Raising a lower bound one operator at a time: 7 electrons in 7 orbitals of the cyclohexadienyl radical

The cyclohexadienyl radical (C₆H₇, SMILES C1=C[CH]C=CC1, with its heavy atoms numbered from the left). Bond lengths in Å: C1–C2, C4–C5 1.36; C5–H11 1.08. We keep 7 electrons in 7 localized ROHF/6-31G orbitals of the doublet, and freeze the other 36. Filled in the mean field: 1 = σ(C5–H11), 2 = π(C1–C2), 3 = π(C4–C5). Half filled: 4 = p(C1) − p(C3) + p(C5). Empty: 5 = π*(C1–C2), 6 = π*(C4–C5), 7 = σ*(C5–H11).

Let a_p and b_p remove an up and a down electron from orbital p, and E_pq = a_p†a_q + b_p†b_q. Then H = Σ h_pq E_pq + ½ Σ (pq|rs) (E_pq E_rs − δ_qr E_ps) is defined by these rounded integrals, with h_pq = h_qp and (pq|rs) = (qp|rs) = (rs|pq). Any others are set to zero. That can drop small repulsion integrals. With that and the rounding, this H is only a model of the active space. Energies are in millihartree.
h11 = −2570, h22 = −1819, h33 = −2147, h44 = −1753, h55 = −1448, h66 = −1827, h77 = −1671, h17 = −204, h23 = −26, h24 = 85, h25 = 19, h26 = −25, h34 = −110, h35 = 17, h36 = 90, h45 = 42, h46 = 148, h56 = −84
(11|11) = 692, (11|22) = 161, (11|33) = 331, (11|44) = 232, (11|55) = 161, (11|66) = 360, (11|77) = 647, (22|22) = 414, (22|33) = 215, (22|44) = 290, (22|55) = 430, (22|66) = 216, (22|77) = 164, (33|33) = 414, (33|44) = 290, (33|55) = 216, (33|66) = 430, (33|77) = 332, (44|44) = 337, (44|55) = 300, (44|66) = 300, (44|77) = 233, (55|55) = 468, (55|66) = 219, (55|77) = 164, (66|66) = 468, (66|77) = 362, (77|77) = 654
(13|13) = 14, (14|14) = 9, (16|16) = 20, (17|17) = 160, (23|23) = 9, (24|24) = 56, (25|25) = 110, (26|26) = 9, (34|34) = 56, (35|35) = 9, (36|36) = 110, (37|37) = 9, (45|45) = 57, (46|46) = 57, (56|56) = 9, (67|67) = 15
(11|23) = −19, (11|24) = −16, (11|25) = 13, (11|26) = 22, (11|34) = 89, (11|35) = −17, (11|36) = −75, (11|45) = −12, (11|46) = −90, (11|56) = 17, (22|17) = 22, (22|24) = 33, (22|25) = −40, (22|34) = −36, (22|36) = −8, (22|45) = 30, (22|46) = 35, (33|17) = 64, (33|24) = −36, (33|25) = 8, (33|34) = 33, (33|36) = 40, (33|45) = −35, (33|46) = −30, (44|17) = 39, (44|23) = 16, (44|24) = −34, (44|25) = 15, (44|26) = −15, (44|34) = −34, (44|35) = 15, (44|36) = −15, (44|45) = −33, (44|46) = 33, (44|56) = −17, (55|17) = 22, (55|24) = 37, (55|25) = −41, (55|34) = −40, (55|36) = −8, (55|45) = 36, (55|46) = 39, (66|17) = 78, (66|24) = −40, (66|25) = 8, (66|34) = 37, (66|36) = 41, (66|45) = −39, (66|46) = −36, (77|23) = −18, (77|24) = −15, (77|25) = 13, (77|26) = 21, (77|34) = 86, (77|35) = −16, (77|36) = −74, (77|45) = −12, (77|46) = −89, (77|56) = 17
(13|14) = 11, (13|16) = −16, (13|37) = 10, (13|47) = 7, (13|67) = −12, (14|16) = −13, (14|37) = 7, (14|47) = 6, (14|67) = −10, (16|37) = −12, (16|47) = −9, (16|67) = 15, (17|26) = 6, (17|34) = 24, (17|36) = −27, (17|46) = −27, (23|24) = −17, (23|25) = −8, (23|26) = −8, (23|34) = −17, (23|35) = 8, (23|36) = 8, (23|45) = −16, (23|46) = 16, (23|56) = −7, (24|25) = 25, (24|26) = 17, (24|34) = 14, (24|35) = −17, (24|45) = 53, (24|46) = −15, (24|56) = 16, (25|26) = 7, (25|35) = −8, (25|45) = 28, (25|56) = 7, (26|34) = 17, (26|35) = −8, (26|36) = −8, (26|45) = 16, (26|46) = −19, (26|56) = 8, (34|35) = −17, (34|36) = −25, (34|45) = 15, (34|46) = −53, (34|56) = 16, (35|36) = 7, (35|45) = −19, (35|46) = 16, (35|56) = −8, (36|46) = 28, (36|56) = −7, (37|47) = 7, (37|67) = −11, (45|46) = −17, (45|56) = 17, (46|56) = −17, (47|67) = −9

E₀ is the lowest energy of this finite-basis H for 7 electrons with total spin 1/2. ⟨H⟩ is linear in the moments γ_pq = ⟨E_pq⟩ and Γ(pq|rs) = ⟨E_pq E_rs⟩ − δ_qr γ_ps, the spin-free one- and two-electron reduced density matrices (RDMs). As H is real, we can take the state to be real, with γ_pq = γ_qp and Γ(pq|rs) = Γ(rs|pq) = Γ(qp|sr). Minimizing ⟨H⟩ over all values of the moments that meet a chosen set of necessary conditions is a semidefinite program, and gives a lower bound (the variational 2-RDM method, or bootstrap).

Our operators are the excitations E_pq, the triplet excitations M_pq = √6 b_p†a_q, the singlet pairs S_pq = b_q a_p + b_p a_q, the triplet pairs T_pq = √6 a_q a_p, the hole pairs S† and T†, and c_p = √2 a_p and c†. The square roots only clear fractions. Averaging a state over all directions of its spin leaves γ and Γ unchanged, so we always do so, for trial states too. Then γ and Γ determine the averages of our operators' products. Normal ordering gives
⟨E_pq†E_rs⟩ = δ_pr γ_qs + Γ(qp|rs)
⟨M_pq†M_rs⟩ = 3δ_pr γ_qs − Γ(qp|rs) − 2Γ(qs|rp)
⟨S_pq†S_rs⟩ = Γ(pr|qs) + Γ(ps|qr)
For holes, add 2δ_pq w_rs + 2δ_rs w_pq − δ_ps w_rq − δ_rq w_ps to each Γ(pq|rs), where w = δ − γ.

The N-representability conditions that we impose are:
- Sum rules, two for the number of electrons and one for the total spin: Σ γ_pp = 7, Σ_r Γ(pq|rr) = 6γ_pq and Σ Γ(pq|qp) = −12.
- Box bounds: 0 ≤ γ_pp ≤ 2, 0 ≤ Γ(pp|qq) ≤ 4, and any other γ is within ±1 and Γ within ±2.
- ⟨A†A⟩ ≥ 0 for each single operator A above.
- The square O†O has ⟨O†O⟩ ≥ 0 for every real combination O of the operators in a chosen basis, so that their moment matrix ⟨A†B⟩ is positive semidefinite. It has a block for each type of operator, and the constant 1 counts as type E. Complete blocks give the P (S, T), Q (S†, T†) and G (E, M) conditions.

This H is small enough to diagonalize, so we do that first. To make a trial state, we take the main kets of the exact lowest state, and optimize and round their amplitudes. This trial state, which we don't normalize, gives an upper bound. In its kets, pq creates the singlet pair a_p†b_q† + a_q†b_p†, pp creates a_p†b_p†, and a lone p creates a_p†.
ψ = 100|11 22 33 4⟩ − 15|11 22 66 4⟩ − 15|11 33 55 4⟩ + 14|11 33 45 2⟩ − 13|11 22 46 3⟩ − 9|22 33 77 4⟩ − 7|11 22 36 4⟩ + 6|11 25 33 4⟩ − 4|11 22 44 6⟩ + 4|11 22 66 3⟩ + 4|11 33 44 5⟩ + 4|11 33 55 2⟩ − 2|11 22 35 6⟩ − 2|11 22 56 4⟩ − 2|11 23 55 4⟩ − 2|11 23 66 4⟩ − 2|11 26 33 5⟩ + 2|11 26 35 4⟩ + 2|11 26 44 3⟩ − 2|11 33 56 4⟩ − 2|11 34 55 6⟩ − 2|11 35 44 2⟩ − 2|11 45 66 2⟩ + 2|11 55 66 4⟩ − 2|13 22 67 4⟩ − |11 22 44 5⟩ − |11 22 45 3⟩ − |11 22 55 3⟩ + |11 25 36 4⟩ − |11 25 66 4⟩ + |11 33 44 6⟩ + |11 33 46 2⟩ − |11 36 55 4⟩ − |13 22 44 7⟩ − |14 22 33 7⟩ − |22 33 67 1⟩ + |22 46 77 3⟩ + |22 66 77 4⟩ − |33 45 77 2⟩ + |33 55 77 4⟩
Its energy is U ≈ −9098.327, and its correlation energy, counted from its first ket, is 78. The orbitals hold 1.98, 1.92, 1.92, 1.00, 0.08, 0.08 and 0.02 electrons. By the gap we mean U minus the lower bound, and by a gain or loss a rise or fall of the lower bound. We also solve with complete blocks beforehand, and use that bound and E₀ to judge our progress and decide when to stop.

We start with the operators that come nearest to annihilating ψ, those whose ⟨A†A⟩ in ψ is under 0.7 times its average over all states with this number and spin:
Block E: all but the constant, E11, E22, E33, E41, E42, E43, E51, E52, E53, E54, E61, E62, E63, E64, E71, E72, E73 and E74
Block M: all but M41, M42, M43, M44, M51, M52, M53, M54, M61, M62, M63, M64, M71, M72, M73 and M74
Block S: all but S11, S12, S13, S14, S22, S23, S24, S33 and S34
Block S†: all but S45†, S46†, S47†, S55†, S56†, S57†, S66†, S67† and S77†
Block T: all but T12, T13, T14, T23, T24 and T34
Block T†: all but T45†, T46†, T47†, T56†, T57† and T67†
Block c: c5, c6, c7
Block c†: c1†, c2†, c3†
The bound is then −12382.

At each step we look for single operators or small groups that would rule out the current minimizer, and shortlist them, mainly by cheap estimates that use ψ. We try each candidate by solving again, and keep the one that raises the bound most per operator. Those that we show or work through are picked afterwards: the winner, and a sample that favours large gains and violations. Choices are made before rounding, and ties or very near ties are broken arbitrarily. Gains, losses and computed bounds follow from the rounded gaps, so a very small gain or loss shows as zero. Moments, matrix entries, weights and other diagnostics are each rounded from unrounded values, so they can disagree in the last digits, or show as zero when small. Numbers are computed in floating point unless they are called proved. Proved bounds are rounded outwards, and the windows between them come from the printed numbers, as do percentages. By the minimizer we mean the optimal moments, taken near their analytic centre if they aren't unique.

The dual solution is a certificate: it writes ⟨H⟩ as the bound plus nonnegative terms, such as weighted squares. A term's slack is its value in ψ, so the slacks add up to the gap and show where the bound, or ψ, falls short. In a tight certificate, an operator's square can therefore have a large weight only if the operator nearly annihilates ψ. A certificate's split into squares isn't unique, so squares that we quote in different places can come from different splits.

Step 1. The gap is 3284. We try 32 candidates, and show 13.
(a) The minimizer has Γ(25|35) = 2 (0.03 in ψ; coefficient −16 in ⟨H⟩, counting every term with this moment), Γ(33|55) = 2.27 (0.15 in ψ), γ22 = 0.85, γ55 = 1.18, Γ(22|55) = 0.23, Γ(25|52) = 0.09 and Γ(35|53) = −1.14. For O = M35 + 0.9 M52,
⟨O†O⟩ = [3γ55 − 2Γ(33|55) − Γ(35|53)] + 0.81[3γ22 − 2Γ(22|55) − Γ(25|52)] − 5.4Γ(25|35) = 0.14 + 1.62 − 10.80 = −9.04, against 4.5 in ψ.
Adding M52 would constrain Γ(25|25), Γ(25|45), Γ(24|25), Γ(24|35) and 6 more, whose box-bound terms have slack 189 + 110 + 98 + 67 + 181 = 645. It gains 484.
(b) The minimizer has Γ(34|46) = 2 (0.21 in ψ; coefficient −106 in ⟨H⟩) and Γ(24|45) = −2 (−0.22 in ψ; coefficient 106 in ⟨H⟩). For A = M44, B = M25 and C = M36,
⟨A†A⟩ = 3γ44 − 3Γ(44|44) = 0
⟨A†B⟩ = −2Γ(24|45) − Γ(25|44) = 5.12, ⟨B†B⟩ = 3γ55 − 2Γ(22|55) − Γ(25|52) = 2.98
⟨A†C⟩ = −2Γ(34|46) − Γ(36|44) = −4.88, ⟨B†C⟩ = −2Γ(23|65) − Γ(25|63) = −0.01, ⟨C†C⟩ = 3γ66 − 2Γ(33|66) − Γ(36|63) = 1.97
So O = A − 0.6B + 0.6C has ⟨O†O⟩ = −10, against 2.1 in ψ.
Adding M44 would constrain Γ(34|46), Γ(24|45), Γ(24|46), Γ(34|45) and Γ(14|47), whose box-bound terms have slack 189 + 189 + 60 + 60 + 24 = 522. It gains 524.
(c) The minimizer has Γ(26|46) = 2 (0.00 in ψ; coefficient −38 in ⟨H⟩), Γ(35|46) = −2 (−0.04 in ψ; coefficient 32 in ⟨H⟩), γ44 = 1.01, γ66 = 0.74, Γ(26|53) = 0.01, Γ(26|62) = −0.58 and Γ(46|64) = −0.11. For O = E64 − 0.8 E26 + 0.8 E35,
⟨O†O⟩ = [γ44 + Γ(46|64)] + 0.64[γ66 + Γ(26|62)] + 0.64[γ55 + Γ(35|53)] − 1.6Γ(26|46) + 1.6Γ(35|46) − 1.28Γ(26|53) = 0.90 + 0.10 + 0.03 − 3.20 − 3.20 − 0.01 = −5.38, against 0.94 in ψ.
Adding E64 would constrain Γ(34|46), Γ(36|46), Γ(17|46), Γ(26|46) and 2 more, whose box-bound terms have slack 189 + 110 + 108 + 76 + 123 = 606. It gains 553.
Gains from other candidates: E43 → 548; M62 → 266; M63 → 536; M73 → 264; S22 → 492; S24 → 440; S46† → 392; S55† → 516; S66† → 509; c5† and c6† → 12.
We keep E64.

In tables, O combines the new operators, and perhaps some already in the basis, so that its square has a negative average at the minimizer.

Step 2. The gap is 2731. We try 31 candidates, and show 7.
Slack in each block or other part of the certificate, leaving out any that rounds to zero: box bounds 2426, single operators 173, E 67, M 12, S 16, S† 23, T 7, T† 7.
Terms with most slack, taking at most one from each block: 160(2 + Γ(17|17)) has 292; 110(2 + Γ(25|25)) has 189.
The off-diagonal moments that lower the minimizer's energy most, relative to ψ, are Γ(11|34) = −2 (−0.02 in ψ; coefficient 178 in ⟨H⟩), Γ(11|36) = 2 (−0.02 in ψ; coefficient −150 in ⟨H⟩) and Γ(17|17) = −2 (−0.17 in ψ; coefficient 160 in ⟨H⟩).
The minimizer has Γ(25|26) = −2 (−0.03 in ψ; coefficient 14 in ⟨H⟩) and Γ(25|35) = 2 (0.03 in ψ; coefficient −16 in ⟨H⟩). For A = M52, B = M26 and C = M35,
⟨A†A⟩ = 3γ22 − 2Γ(22|55) − Γ(25|52) = 2.14
⟨A†B⟩ = −3Γ(25|26) = 6, ⟨B†B⟩ = 3γ66 − 2Γ(22|66) − Γ(26|62) = 0.24
⟨A†C⟩ = −3Γ(25|35) = −6, ⟨B†C⟩ = −2Γ(23|56) − Γ(26|53) = −0.06, ⟨C†C⟩ = 3γ55 − 2Γ(33|55) − Γ(35|53) = 0.39
So O = A − 0.8B + 0.8C has ⟨O†O⟩ = −17, against 5.4 in ψ.
Adding M52 would constrain Γ(25|25), Γ(25|45), Γ(24|25), Γ(24|35) and 6 more, whose box-bound terms have slack 189 + 110 + 98 + 67 + 188 = 652. It gains 508.
Other candidates:
add | O | ⟨O†O⟩ | in ψ | gain
E43 | E43 + 0.8 E26 − 0.8 E35 | −5.5 | 0.93 | 453
E54 | E54 + 0.8 E26 − 0.8 E35 | −5.3 | 0.93 | 460
S24 | S24 + S55 | −6.9 | 0.93 | 396
S33 | S33 − 0.8 S45 + 0.8 S66 | −12 | 3.0 | 443
S46† | S46† − 0.8 S11† − 0.7 S33† | −11 | 0.9 | 246
S55† | S55† + 0.7 S22† + 0.7 S24† | −11 | 3.0 | 518
We keep S55†, which puts a singlet pair into π*(C1–C2).

Step 3. The gap is 2213. We try 32 candidates, and show 9.
The minimizer has Γ(26|36) = 2 (0.03 in ψ; coefficient −16 in ⟨H⟩), Γ(35|36) = −2 (−0.03 in ψ; coefficient 14 in ⟨H⟩), γ33 = 1.05, γ55 = 0.98, γ66 = 0.71, Γ(26|53) = −0.02, Γ(26|62) = −0.57, Γ(35|53) = −0.80 and Γ(36|63) = −0.10. For O = E63 − 0.8 E26 + 0.8 E35,
⟨O†O⟩ = [γ33 + Γ(36|63)] + 0.64[γ66 + Γ(26|62)] + 0.64[γ55 + Γ(35|53)] − 1.6Γ(26|36) + 1.6Γ(35|36) − 1.28Γ(26|53) = 0.95 + 0.09 + 0.12 − 3.20 − 3.20 + 0.03 = −5.21, against 1.8 in ψ.
Adding E63 would constrain Γ(36|36), Γ(17|36), Γ(34|36), Γ(26|36) and Γ(35|36), whose box-bound terms have slack 189 + 106 + 98 + 31 + 28 = 452. It gains 481.
Other candidates:
add | O | ⟨O†O⟩ | in ψ | gain
E42 | E42 + 0.8 E26 − 0.8 E35 | −5.5 | 0.92 | 396
E54 | E54 + 0.9 E26 + 0.7 E34 | −4.9 | 1.0 | 277
M52 | M26 − 0.8 M52 | −7.8 | 3.5 | 200
M62 | M26 − 0.9 M62 | −10 | 4.5 | 171
M63 | M63 + 0.8 M26 − 0.8 M35 | −16 | 5.4 | 426
S13 | S67 − 0.9 S13 | −6.2 | 1.4 | 176
S45† | S22† + S45† | −7.8 | 0.94 | 432
c4†, c5†, c6† | c3† − c4† + 0.7 c6† + 0.6 c5† | −2.0 | 2.7 | 21
We keep E63, which moves an electron from π(C4–C5) to π*(C4–C5). The new certificate has E63 in the square of E36 + 0.82 E63 − 0.49 E17 − 0.45 E34 + …, with weight 67, and its cross terms with E63 supply all of the coefficient 110 of Γ(36|36) in ⟨H⟩.

Step 4. The gap is 1732. We try 26 candidates, and show 9.
Slack by part: box bounds 1461, single operators 42, E 110, M 10, S 12, S† 83, T 8, T† 6.
Terms with most slack: 160(2 + Γ(17|17)) has 292; 106(2 + Γ(24|45)) has 189.
(a) The minimizer has Γ(24|26) = −2 (−0.01 in ψ; coefficient 34 in ⟨H⟩), Γ(24|35) = 2 (0.04 in ψ; coefficient −34 in ⟨H⟩), γ22 = 0.95 (1.92 in ψ), γ55 = 0.93, γ66 = 0.56, Γ(24|42) = −0.26, Γ(26|53) = 0.00, Γ(26|62) = −0.44 and Γ(35|53) = −0.84. For O = E42 + 0.8 E26 − 0.8 E35,
⟨O†O⟩ = [γ22 + Γ(24|42)] + 0.64[γ66 + Γ(26|62)] + 0.64[γ55 + Γ(35|53)] + 1.6Γ(24|26) − 1.6Γ(24|35) − 1.28Γ(26|53) = 0.69 + 0.08 + 0.06 − 3.20 − 3.20 + 0.00 = −5.57, against 0.92 in ψ.
Adding E42 would constrain Γ(24|45), Γ(24|25), Γ(24|26) and Γ(24|35), whose box-bound terms have slack 189 + 98 + 68 + 67 = 422. It gains 370.
(b) The minimizer has Γ(25|26) = −2 (−0.03 in ψ; coefficient 14 in ⟨H⟩), Γ(22|55) = 0.17, Γ(22|66) = 0.95 and Γ(25|52) = 0.08. For O = M26 − 0.8 M52,
⟨O†O⟩ = [3γ66 − 2Γ(22|66) − Γ(26|62)] + 0.64[3γ22 − 2Γ(22|55) − Γ(25|52)] + 4.8Γ(25|26) = 0.22 + 1.56 − 9.60 = −7.82, against 3.5 in ψ.
Adding M52 would constrain Γ(24|25), Γ(24|35), Γ(26|45), Γ(26|35) and Γ(25|26), whose box-bound terms have slack 98 + 67 + 63 + 31 + 28 = 287. It gains 219.
(c) The minimizer has Γ(26|26) = −2 (0.00 in ψ; coefficient 9 in ⟨H⟩), Γ(22|22) = 0 (1.89 in ψ) and Γ(66|66) = 0.12. For O = S22 + S66,
⟨O†O⟩ = 2Γ(22|22) + 2Γ(66|66) + 4Γ(26|26) = 0.00 + 0.24 − 8.00 = −7.76, against 3.9 in ψ.
Adding S22 would constrain Γ(24|25), Γ(24|26), Γ(25|26) and Γ(26|26), whose box-bound terms have slack 98 + 68 + 28 + 18 = 212. It gains 207.
Gains from other candidates: E43 → 335; M41 → 133; M42 → 218; M62 → 133; S24 → 240; S45† → 405.
We keep S45†. The new certificate has S45† in the square of S24† + 0.85 S45† − 0.32 S23† + 0.24 S22† + …, with weight 63, and its cross terms with S45† supply all of the coefficient 50 of Γ(24|25) in ⟨H⟩.

Step 5. The gap is 1327. We try 25 candidates, and show 8.
(a) The minimizer has Γ(37|47) = −2 (0.00 in ψ; coefficient 14 in ⟨H⟩) and Γ(17|34) = −2 (−0.01 in ψ; coefficient 48 in ⟨H⟩). For A = M73, B = M14 and C = M47,
⟨A†A⟩ = 3γ33 − 2Γ(33|77) − Γ(37|73) = 3.08
⟨A†B⟩ = −Γ(14|37) − 2Γ(17|34) = 6, ⟨B†B⟩ = 3γ44 − 2Γ(11|44) − Γ(14|41) = 0.43
⟨A†C⟩ = −3Γ(37|47) = 6, ⟨B†C⟩ = −3Γ(14|74) = −0.01, ⟨C†C⟩ = 3γ77 − 2Γ(44|77) − Γ(47|74) = 0.48
So O = A − 0.8B − 0.8C has ⟨O†O⟩ = −16, against 5.7 in ψ.
Adding M73 would constrain Γ(17|34), Γ(16|37), Γ(37|47), Γ(14|37) and Γ(37|37), whose box-bound terms have slack 96 + 47 + 28 + 28 + 18 = 217. It gains 162.
(b) The minimizer has Γ(17|17) = −2 (−0.17 in ψ; coefficient 160 in ⟨H⟩), Γ(16|16) = −2 (0.00 in ψ; coefficient 20 in ⟨H⟩), Γ(11|11) = 1.21, Γ(66|66) = 0.22, Γ(67|67) = −0.05 and Γ(77|77) = 0.02. For O = S11 + 0.9 S77 + 0.8 S66,
⟨O†O⟩ = 2Γ(11|11) + 1.62Γ(77|77) + 1.28Γ(66|66) + 3.6Γ(17|17) + 3.2Γ(16|16) + 2.88Γ(67|67) = 2.42 + 0.03 + 0.28 − 7.20 − 6.40 − 0.14 = −11.01, against 3.4 in ψ.
Adding S11 would constrain Γ(17|17), Γ(14|16) and Γ(16|16), whose box-bound terms have slack 292 + 52 + 40 = 384. It gains 346.
(c) The minimizer has Γ(14|16) = 2 (0.00 in ψ; coefficient −26 in ⟨H⟩). For A = S11† and B = S46†,
⟨A†A⟩ = 4 − 4γ11 + 2Γ(11|11) = 0.00
⟨A†B⟩ = 2Γ(14|16) = 4, ⟨B†B⟩ = 2 − γ44 − γ66 + Γ(44|66) + Γ(46|64) = 0.63
So O = A − 0.9B has ⟨O†O⟩ = −6.7, against 0.83 in ψ.
Adding S46† would constrain Γ(24|26), Γ(26|34) and Γ(14|16), whose box-bound terms have slack 68 + 67 + 52 = 187. It gains 207.
Gains from other candidates: E43 → 283; M41, M61 and M73 → 320; M62 → 166; S77† → 330; T45† → 115.
We keep S11, which takes a singlet pair from σ(C5–H11). The new certificate has S11 in the square of S77 + 0.54 S11 − 0.16 S46 + 0.12 S66 + …, with weight 75, and its cross terms with S11 supply all of the coefficient 160 of Γ(17|17) in ⟨H⟩.

Step 6. The gap is 981. We try 24 candidates, and show 8.
(a) The minimizer has Γ(24|26) = −2 (−0.01 in ψ; coefficient 34 in ⟨H⟩), γ22 = 0.99, γ66 = 0.64, Γ(22|44) = 1.37, Γ(22|66) = 1.08, Γ(24|42) = −0.30 and Γ(26|62) = −0.54. For O = M26 − M42,
⟨O†O⟩ = [3γ66 − 2Γ(22|66) − Γ(26|62)] + [3γ22 − 2Γ(22|44) − Γ(24|42)] + 6Γ(24|26) = 0.30 + 0.53 − 12.00 = −11.17, against 2.8 in ψ.
Adding M42 would constrain Γ(24|26), Γ(25|34) and Γ(26|34), whose box-bound terms have slack 68 + 67 + 67 = 202. It gains 184.
(b) The minimizer has Γ(26|26) = −2 (0.00 in ψ; coefficient 9 in ⟨H⟩), Γ(26|35) = 2 (0.06 in ψ; coefficient −16 in ⟨H⟩), γ55 = 0.87, Γ(26|53) = 0.03 and Γ(35|53) = −0.61. For O = E62 + 0.8 E26 − 0.7 E35,
⟨O†O⟩ = [γ22 + Γ(26|62)] + 0.64[γ66 + Γ(26|62)] + 0.49[γ55 + Γ(35|53)] + 1.6Γ(26|26) − 1.4Γ(26|35) − 1.12Γ(26|53) = 0.45 + 0.06 + 0.13 − 3.20 − 2.80 − 0.03 = −5.39, against 1.8 in ψ.
Adding E62 would constrain Γ(24|26), Γ(26|34), Γ(26|45), Γ(26|35) and 3 more, whose box-bound terms have slack 68 + 67 + 63 + 31 + 70 = 299. It gains 273.
(c) The minimizer has Γ(26|34) = −2 (−0.04 in ψ; coefficient 34 in ⟨H⟩), Γ(17|34) = −2 (−0.01 in ψ; coefficient 48 in ⟨H⟩), γ33 = 1.09, γ77 = 0.43, Γ(17|62) = 0.08, Γ(17|71) = 0.00 and Γ(34|43) = −0.34. For O = E43 + 0.8 E26 + 0.7 E17,
⟨O†O⟩ = [γ33 + Γ(34|43)] + 0.64[γ66 + Γ(26|62)] + 0.49[γ77 + Γ(17|71)] + 1.6Γ(26|34) + 1.4Γ(17|34) + 1.12Γ(17|62) = 0.75 + 0.06 + 0.21 − 3.20 − 2.80 + 0.09 = −4.89, against 0.93 in ψ.
Adding E43 would constrain Γ(17|34), Γ(25|34) and Γ(26|34), whose box-bound terms have slack 96 + 67 + 67 = 230. It gains 284.
Gains from other candidates: M52 → 125; M62 → 160; M73 → 162; S46† → 156; S47† → 83.
We keep E43.

Step 7. The gap is 697. We try 26 candidates, and show 11.
Slack by part: box bounds 412, E 111, M 10, S 72, S† 75, T 10, T† 7.
(a) The minimizer has Γ(25|26) = −2 (−0.03 in ψ; coefficient 14 in ⟨H⟩), γ22 = 1.17, γ66 = 0.54, Γ(22|55) = 0.07, Γ(22|66) = 0.87, Γ(25|52) = 0.03 and Γ(26|62) = −0.40. For O = M26 − 0.8 M52,
⟨O†O⟩ = [3γ66 − 2Γ(22|66) − Γ(26|62)] + 0.64[3γ22 − 2Γ(22|55) − Γ(25|52)] + 4.8Γ(25|26) = 0.28 + 2.14 − 9.60 = −7.18, against 3.5 in ψ.
Adding M52 would constrain Γ(26|45), Γ(26|35) and Γ(25|26), whose box-bound terms have slack 63 + 31 + 28 = 122. It gains 115.
(b) The minimizer has Γ(26|26) = −2 (0.00 in ψ; coefficient 9 in ⟨H⟩), Γ(26|35) = 2 (0.06 in ψ; coefficient −16 in ⟨H⟩), γ55 = 0.77, Γ(26|53) = 0.01 and Γ(35|53) = −0.66. For O = E62 + 0.8 E26 − 0.8 E35,
⟨O†O⟩ = [γ22 + Γ(26|62)] + 0.64[γ66 + Γ(26|62)] + 0.64[γ55 + Γ(35|53)] + 1.6Γ(26|26) − 1.6Γ(26|35) − 1.28Γ(26|53) = 0.77 + 0.09 + 0.07 − 3.20 − 3.20 − 0.01 = −5.48, against 1.8 in ψ.
Adding E62 would constrain Γ(24|26), Γ(26|45), Γ(26|35), Γ(25|26) and 2 more, whose box-bound terms have slack 68 + 63 + 31 + 28 + 42 = 232. It gains 209.
Gains from other candidates: M42 → 78; M62 → 146; M64 → 92; M71 → 86; M74 → 69; S22 → 111; S46† → 113; T13 and T14 → 77; T45† and T56† → 85.
We keep E62, which moves an electron from π(C1–C2) to π*(C4–C5).

Step 8. The gap is 488. We try 28 candidates, and show 6.
Off the diagonal, the energy is lowered most by Γ(11|46) = 0.93 (−0.02 in ψ; coefficient −180 in ⟨H⟩), Γ(11|34) = −0.76 (−0.02 in ψ; coefficient 178 in ⟨H⟩), Γ(24|45) = −1.33 (−0.22 in ψ; coefficient 106 in ⟨H⟩) and Γ(17|17) = −0.59 (−0.17 in ψ; coefficient 160 in ⟨H⟩).
add | O | ⟨O†O⟩ | in ψ | gain
E73 | E73 + 0.9 E14 + 0.9 E47 | −5.5 | 1.9 | 104
M43, M44, M64 | M17 − 0.6 M43 − 0.6 M44 + 0.6 M64 | −13 | 3.1 | 112
M64 | M17 + 0.9 M64 | −4.9 | 2.3 | 43
M71 | M34 − M46 − M71 | −11 | 6.0 | 86
M74 | M37 − 0.9 M74 | −7.6 | 2.4 | 68
S67† | S13† − 0.8 S67† | −2.9 | 1.1 | 93
We keep E73, which moves an electron from π(C4–C5) to σ*(C5–H11). The new certificate has E73 in the square of E16 − 0.7 E73 − 0.58 E14 − 0.58 E47 + …, with weight 17, and its cross terms with E73 supply all of the coefficient −24 of Γ(16|37) in ⟨H⟩.

Step 9. The gap is 384. We try 24 candidates, and show 7.
Terms with most slack: the square of S77 + 0.57 S11 − 0.19 S46 + 0.14 S66 + … with weight 69 has 63; the square of E77 − 0.84 E46 + 0.79 E17 + 0.77 E43 + … with weight 38 has 58; the square of S22† + 0.9 S24† − 0.83 S25† + 0.79 S55† + … with weight 25 has 41.
add | O | ⟨O†O⟩ | in ψ | gain
E11 | E11 + E34 − 0.9 E44 − 0.8 E64 | −2.2 | 1.6 | 75
E74 | E14 + 0.8 E74 | −2.5 | 0.61 | 62
M44 | M17 − 0.9 M44 | −4.8 | 2.4 | 54
M64 | M17 + 0.9 M64 | −4.7 | 2.3 | 43
M74 | M74 − 0.9 M14 + 0.9 M16 | −4.4 | 2.9 | 44
S14 | S67 − 0.8 S14 | −2.8 | 0.61 | 64
S46† | S22† + S46† + 0.8 S44† | −3.0 | 1.1 | 58
We keep E11, which counts the electrons in σ(C5–H11). The sum E11 + E77 counts the electrons in σ(C5–H11) and σ*(C5–H11) together, and that number fluctuates much less than its parts: its variance is 0 in ψ, against 0.033 for E11 alone. The new certificate has E11 in the square of E77 − 0.83 E44 − 0.83 E46 + 0.65 E11 + …, with weight 32.

Step 10. The gap is 309. We try 26 candidates, and show 9.
Slack by part: box bounds 60, E 126, M 10, S 45, S† 56, T 5, T† 7.
(a) The minimizer has Γ(16|47) = 2 (0.01 in ψ; coefficient −18 in ⟨H⟩), γ44 = 0.98, γ77 = 0.18, Γ(11|77) = 0.00, Γ(17|46) = 0.33, Γ(17|71) = 0.00, Γ(44|66) = 0.22 and Γ(46|64) = 0.14. For O = M17 + 0.8 M64,
⟨O†O⟩ = [3γ77 − 2Γ(11|77) − Γ(17|71)] + 0.64[3γ44 − 2Γ(44|66) − Γ(46|64)] − 1.6[2Γ(16|47) + Γ(17|46)] = 0.54 + 1.51 − 6.93 = −4.88, against 1.8 in ψ.
Adding M64 gains 32.
(b) The minimizer has Γ(16|47) = 2 (0.01 in ψ; coefficient −18 in ⟨H⟩). For A = S14† and B = S67†,
⟨A†A⟩ = 2 − γ11 − γ44 + Γ(11|44) + Γ(14|41) = 0.11
⟨A†B⟩ = Γ(16|47) + Γ(17|46) = 2.33, ⟨B†B⟩ = 2 − γ66 − γ77 + Γ(66|77) + Γ(67|76) = 1.55
So O = A − 0.7B has ⟨O†O⟩ = −2.4, against 0.92 in ψ.
Adding S67† gains 51.
(c) The minimizer has Γ(11|55) = 1.28 (0.16 in ψ), Γ(22|22) = 0.72 (1.89 in ψ), γ11 = 1.82, γ22 = 1.31, γ55 = 0.70, Γ(11|11) = 1.64, Γ(11|22) = 2.58, Γ(22|55) = 0.08 and Γ(55|55) = 0.08. For O = E11 − E22 − E55,
⟨O†O⟩ = [γ11 + Γ(11|11)] + [γ22 + Γ(22|22)] + [γ55 + Γ(55|55)] − 2Γ(11|22) − 2Γ(11|55) + 2Γ(22|55) = 3.46 + 2.03 + 0.78 − 5.16 − 2.56 + 0.16 = −1.29, against 0.04 in ψ.
Adding E22 gains 115.
Gains from other candidates: E33 → 20; E54 → 39; M44 → 36; M61 → 27; S14 → 60; S47† and S67† → 76.
We keep E22, which counts the electrons in π(C1–C2). The sum E22 + E55 counts the electrons in π(C1–C2) and π*(C1–C2) together, and that number fluctuates much less than its parts: its variance is 0.0083 in ψ, against 0.12 for E22 alone. The new certificate has E22 in the square of E55 − 0.79 E11 + 0.72 E22 + 0.26 E45 + …, with weight 109, and its cross terms with E22 supply 40 of the coefficient 60 of Γ(22|45) in ⟨H⟩.

Step 11. The gap is 193.9. We try 26 candidates, and show 9.
Slack by part: box bounds 60, E 66, M 8, S 17, S† 36, T 2, T† 5.
Terms with most slack: 18(2 − Γ(16|47)) has 36; the square of E36 − 0.92 E17 − 0.89 E24 − 0.86 E45 + … with weight 32 has 25.
(a) The minimizer has Γ(14|47) = −2 (−0.02 in ψ; coefficient 12 in ⟨H⟩), γ44 = 1.01, γ77 = 0.06, Γ(11|77) = 0.01, Γ(17|44) = −0.01, Γ(17|71) = 0.00 and Γ(44|44) = 0.11. For O = M17 − 0.7 M44,
⟨O†O⟩ = [3γ77 − 2Γ(11|77) − Γ(17|71)] + 0.49[3γ44 − 3Γ(44|44)] + 1.4[2Γ(14|47) + Γ(17|44)] = 0.16 + 1.32 − 5.61 = −4.13, against 1.5 in ψ.
Adding M44 gains 30.5.
(b) The minimizer has Γ(16|47) = 2 (0.01 in ψ; coefficient −18 in ⟨H⟩), γ66 = 0.20, Γ(16|61) = −0.19 and Γ(47|74) = 0.00. For O = E16 − 0.8 E74,
⟨O†O⟩ = [γ66 + Γ(16|61)] + 0.64[γ44 + Γ(47|74)] − 1.6Γ(16|47) = 0.01 + 0.65 − 3.20 = −2.54, against 0.62 in ψ.
Adding E74 gains 60.1.
(c) The minimizer has Γ(11|66) = 0.39, Γ(17|46) = 0.15 and Γ(44|77) = 0.02. For O = M16 + 0.5 M74,
⟨O†O⟩ = [3γ66 − 2Γ(11|66) − Γ(16|61)] + 0.25[3γ44 − 2Γ(44|77) − Γ(47|74)] − [Γ(16|47) + 2Γ(17|46)] = 0.01 + 0.75 − 2.30 = −1.54, against 0.72 in ψ.
Adding M74 gains 55.3.
Gains from other candidates: M61 → 29.3; M64 → 33.2; S14 → 58.1; S33 → 14.3; S67† → 33.5; T14 → 43.9.
We keep E74.

Step 12. The gap is 133.8. We try 24 candidates, and show 7.
Off the diagonal, the energy is lowered most by Γ(24|45) = −0.57 (−0.22 in ψ; coefficient 106 in ⟨H⟩), Γ(36|36) = −0.61 (−0.28 in ψ; coefficient 110 in ⟨H⟩), Γ(17|17) = −0.33 (−0.17 in ψ; coefficient 160 in ⟨H⟩) and Γ(25|25) = −0.51 (−0.28 in ψ; coefficient 110 in ⟨H⟩).
add | O | ⟨O†O⟩ | in ψ | gain
E33 | E22 − E33 + 0.9 E55 − 0.9 E66 | −0.56 | 0.024 | 21.3
E54 | E24 + 0.5 E54 + 0.3 E62 | −0.20 | 0.26 | 22.5
E61 | E14 − 0.2 E61 + 0.1 E73 | −0.052 | 0.10 | 3.8
M42 | M26 − 0.5 M42 | −0.87 | 0.70 | 3.9
S46† | S22† + S46† − 0.8 S11† | −2.1 | 1.1 | 17.5
S66† | S33† + 0.3 S66† | −0.39 | 0.10 | 15.1
T45† | T24† + 0.3 T45† | −0.23 | 0.20 | 6.1
We keep E54. To see why E24 and E54 go together, note that E24|11 33 45 2⟩ = −E54|11 22 33 4⟩ and E24|11 25 33 4⟩ = −E54|11 22 33 4⟩. In ψ, |11 33 45 2⟩, |11 25 33 4⟩ and |11 22 33 4⟩ have amplitudes 14, 6 and 100, so they cancel in E24 + 0.2 E54. Its square averages to 0.017 in ψ, against 0.064 for E24 alone. The new certificate has E54 in the square of E24 + 0.63 E45 − 0.44 E35 + 0.43 E54 + …, with weight 62, and its cross terms with E54 supply 54 of the coefficient 106 of Γ(24|45) in ⟨H⟩.

Step 13. The gap is 111.3. We try 24 candidates, and show 12.
(a) The minimizer has Γ(33|33) = 1.67 (1.89 in ψ), Γ(36|36) = −0.60 (−0.28 in ψ; coefficient 110 in ⟨H⟩), γ33 = 1.82, γ66 = 0.18 and Γ(66|66) = 0.02. For O = S33† + 0.3 S66†,
⟨O†O⟩ = [4 − 4γ33 + 2Γ(33|33)] + 0.09[4 − 4γ66 + 2Γ(66|66)] + 1.2Γ(36|36) = 0.06 + 0.30 − 0.72 = −0.36, against 0.10 in ψ.
Adding S66† gains 13.6.
(b) For O = S66 + 0.3 S33,
⟨O†O⟩ = 2Γ(66|66) + 0.18Γ(33|33) + 1.2Γ(36|36) = 0.04 + 0.30 − 0.72 = −0.38, against 0.10 in ψ.
Adding S33 gains 11.5.
(c) The minimizer has γ55 = 0.1482 (0.08 in ψ), Γ(22|22) = 1.797 (1.89 in ψ), γ45 = 0.033 (0.009 in ψ; coefficient 84 in ⟨H⟩), γ22 = 1.823, Γ(22|45) = 0.016, Γ(22|55) = 0.027, Γ(45|54) = −0.10, Γ(45|55) = −0.003 and Γ(55|55) = 0.041. For O = E55 + 0.7 E22 + 0.6 E45 − 1.5,
⟨O†O⟩ = [γ55 + Γ(55|55)] + 0.49[γ22 + Γ(22|22)] + 0.36[γ55 + Γ(45|54)] + 2.25 + 1.4Γ(22|55) + 1.2Γ(45|55) − 3γ55 + 0.84Γ(22|45) − 2.1γ22 − 1.8γ45 = 4.230 (diagonal) − 4.285 (cross terms) = −0.055, against 0.048 in ψ.
Adding the constant gains 18.1.
Gains from other candidates: E33 → 18.1; E42 → 16.5; E52 → 7.5; M41 → 3.8; M52 → 3.2; M61 → 4.3; M63 → 3.7; S46† → 10.5; T45† → 4.0.
We keep the constant.

Step 14. The gap is 93.2. We try 28 candidates, and show 10.
Off the diagonal, the energy is lowered most by Γ(36|36) = −0.59 (−0.28 in ψ; coefficient 110 in ⟨H⟩), Γ(25|25) = −0.51 (−0.28 in ψ; coefficient 110 in ⟨H⟩), Γ(17|17) = −0.29 (−0.17 in ψ; coefficient 160 in ⟨H⟩) and Γ(24|45) = −0.35 (−0.22 in ψ; coefficient 106 in ⟨H⟩).
add | O | ⟨O†O⟩ | in ψ | gain
E42 | E45 + 0.8 E26 + 0.6 E42 | −0.48 | 0.15 | 16.9
E71 | E17 + 0.4 E35 + 0.1 E71 | −0.027 | 0.0022 | 10.9
M62 | M24 − 0.7 M36 − 0.3 M56 − 0.2 M62 | −0.15 | 0.37 | 1.8
M63 | M36 − 0.3 M63 | −0.52 | 0.20 | 8.9
S22 | S55 + 0.3 S22 | −0.23 | 0.10 | 9.6
S34 | S77 − 0.9 S46 + 0.4 S34 + 0.3 S11 | −0.18 | 0.24 | 2.4
S46† | S11† − 0.9 S46† − 0.8 S22† | −1.2 | 0.86 | 8.6
S56† | S33† + 0.7 S34† − 0.5 S23† + 0.3 S56† | −0.10 | 0.28 | 0.9
S66† | S33† + 0.3 S66† | −0.36 | 0.10 | 10.2
T45† | T23† − 0.9 T24† − 0.4 T45† | −0.39 | 0.33 | 5.0
We keep E42. Note that E45|11 33 45 2⟩ = −2 E42|11 22 33 4⟩ and E45|11 25 33 4⟩ = E42|11 22 33 4⟩. In ψ, |11 33 45 2⟩, |11 25 33 4⟩ and |11 22 33 4⟩ have amplitudes 14, 6 and 100, so they cancel in E45 + 0.22 E42. Its square averages to 0.017 in ψ, against 0.072 for E45 alone.

Step 15. The gap is 76.3. We try 29 candidates, and show 9.
Terms with most slack: the square of E36 − 0.98 E17 − 0.48 E77 + 0.8 + … with weight 89 has 15; the square of S77 + 0.23 S66 − 0.2 S46 + 0.19 S11 + … with weight 173 has 9.
add | O | ⟨O†O⟩ | in ψ | gain
E52 | E25 + 0.2 E52 | −0.063 | 0.011 | 12.9
E53 | E36 + 0.6 E35 + 0.35 E63 + 0.1 E53 − 0.1 E62 + 0.1 E64 | −0.021 | 0.10 | 4.4
E61 | E14 + 0.7 E37 − 0.2 E61 | −0.092 | 0.076 | 5.2
M44 | M36 − 0.4 M25 + 0.4 M46 + 0.3 M44 | −0.060 | 0.22 | 0.7
M52 | M25 + 0.6 M26 − 0.3 M52 | −0.22 | 0.20 | 3.8
M63 | M36 − 0.3 M63 | −0.52 | 0.20 | 8.5
S33 | S66 + 0.3 S33 | −0.36 | 0.10 | 9.5
S56† | S22† + 0.3 S55† + 0.2 S56† | −0.11 | 0.14 | 2.8
S66† | S33† + 0.3 S66† | −0.35 | 0.10 | 10.7
We keep E52, which moves an electron from π(C1–C2) to π*(C1–C2). Note that E25|11 33 55 4⟩ = E52|11 22 33 4⟩. These kets have amplitudes −15 and 100 in ψ, so they cancel in E25 + 0.15 E52. Its square averages to 0.0058 in ψ, against 0.047 for E25 alone. The new certificate has E52 in the square of E25 + 0.25 E24 + 0.22 E45 + 0.21 E52 + …, with weight 164, and its cross terms with E52 supply 70 of the coefficient 110 of Γ(25|25) in ⟨H⟩.

Step 16. The gap is 63.4. We try 26 candidates, and show 6.
Slack by part: E 36, M 9, S 12, S† 5, T 1.
Off the diagonal, the energy is lowered most by Γ(36|36) = −0.59 (−0.28 in ψ; coefficient 110 in ⟨H⟩), Γ(17|17) = −0.28 (−0.17 in ψ; coefficient 160 in ⟨H⟩), γ46 = −0.04 (−0.01 in ψ; coefficient 296 in ⟨H⟩) and Γ(25|25) = −0.38 (−0.28 in ψ; coefficient 110 in ⟨H⟩).
add | O | ⟨O†O⟩ | in ψ | gain
E61 | E14 + 0.6 E37 − 0.2 E61 | −0.070 | 0.077 | 5.1
M63 | M36 − 0.3 M63 | −0.51 | 0.20 | 8.1
M64 | M26 − 0.9 M35 + 0.7 M17 + 0.4 M34 + 0.3 M64 | −0.077 | 0.28 | 0.6
S33 | S66 + 0.3 S33 | −0.35 | 0.10 | 9.9
S66† | S33† + 0.3 S66† | −0.34 | 0.10 | 10.4
S67† | S13† − 0.2 S67† | −0.056 | 0.051 | 1.6
We keep S66†, which puts a singlet pair into π*(C4–C5). Note that S33†|11 22 66 4⟩ = S66†|11 22 33 4⟩. These kets have amplitudes −15 and 100 in ψ, so they cancel in S33† + 0.15 S66†. Its square averages to 0.0094 in ψ, against 0.093 for S33† alone. The new certificate has S66† in the square of S33† + 0.29 S11† + 0.24 S66† − 0.22 S24† + …, with weight 40, and its cross terms with S66† supply 38 of the coefficient 110 of Γ(36|36) in ⟨H⟩.

Steps 17 to 19, showing only what we keep:
step | gap | add | O | ⟨O†O⟩ | in ψ | gain
17 | 53.0 | E71 | E17 − 0.1 E63 + 0.1 E71 | −0.020 | 0.014 | 10.4
18 | 42.6 | S46† | S11† − 0.5 S46† | −0.41 | 0.28 | 7.5
19 | 35.1 | S77† | S11† + 0.1 S77† | −0.027 | 0.0016 | 3.6

With 19 operators added, the bound is −9129.8 and the gap is 31.5. We stop here to keep the program small.

Gains from completing one block: E → 4.6; M → 11.8; S → 7.0; S† → 2.8; T → 0.0; T† → 0.0.
Completing every block, which gives all of P, Q and G, would leave a gap of 14.05. Adding the T1 and T2 conditions as well, ⟨O†O + OO†⟩ ≥ 0 for every cubic O, would leave 4.96.

To see which of the first 18 choices still matter, we take each out of the final basis in turn:
operators | gain when added | loss if removed now
E64 | 553 | 79.3
S55† | 518 | 29.4
E63 | 481 | 52.5
S45† | 405 | 3.2
S11 | 346 | 1.0
E43 | 284 | 24.0
E62 | 209 | 35.5
E73 | 104 | 73.4
E11 | 75 | 13.0
E22 | 115 | 41.4
E74 | 60.1 | 59.1
E54 | 22.5 | 13.2
1 | 18.1 | 15.5
E42 | 16.9 | 14.1
E52 | 12.9 | 11.9
S66† | 10.4 | 13.9
E71 | 10.4 | 10.5
S46† | 7.5 | 8.6

The sum-of-squares certificate for the conditions that we chose, rounded to rational numbers and verified in exact arithmetic, proves E₀ ≥ −9129.9. These are some of its main squares:
weight | operator | slack
427 | E17 − 0.13 E77 − 0.11 E11 + 0.43 + … | 1.5
229 | E55 + 0.85 E22 + 0.39 E44 − 1.94 + … | 3.0
206 | E77 + 0.97 E11 − 0.43 E36 − 2.09 + … | 1.2
169 | E25 + 0.23 E45 + 0.22 E24 + 0.2 E52 + … | 1.6
111 | E36 + 0.21 E45 + 0.2 E63 + 0.12 E46 + … | 1.4
56 | E46 − 0.58 E34 − 0.55 E45 + 0.45 E44 + … | 2.2
The sum E11 + E77 counts the electrons in σ(C5–H11) and σ*(C5–H11) together, and that number fluctuates much less than its parts: its variance is 0 in ψ, against 0.033 for E77 alone.

With the trial state, we have proved −9129.9 ≤ E₀ ≤ −9098.3, a window of 31.6, or 41% of ψ's correlation energy. Our earlier diagonalization gave E₀ ≈ −9101.9, so the lower bound is off by 28.0 and the upper by 3.6.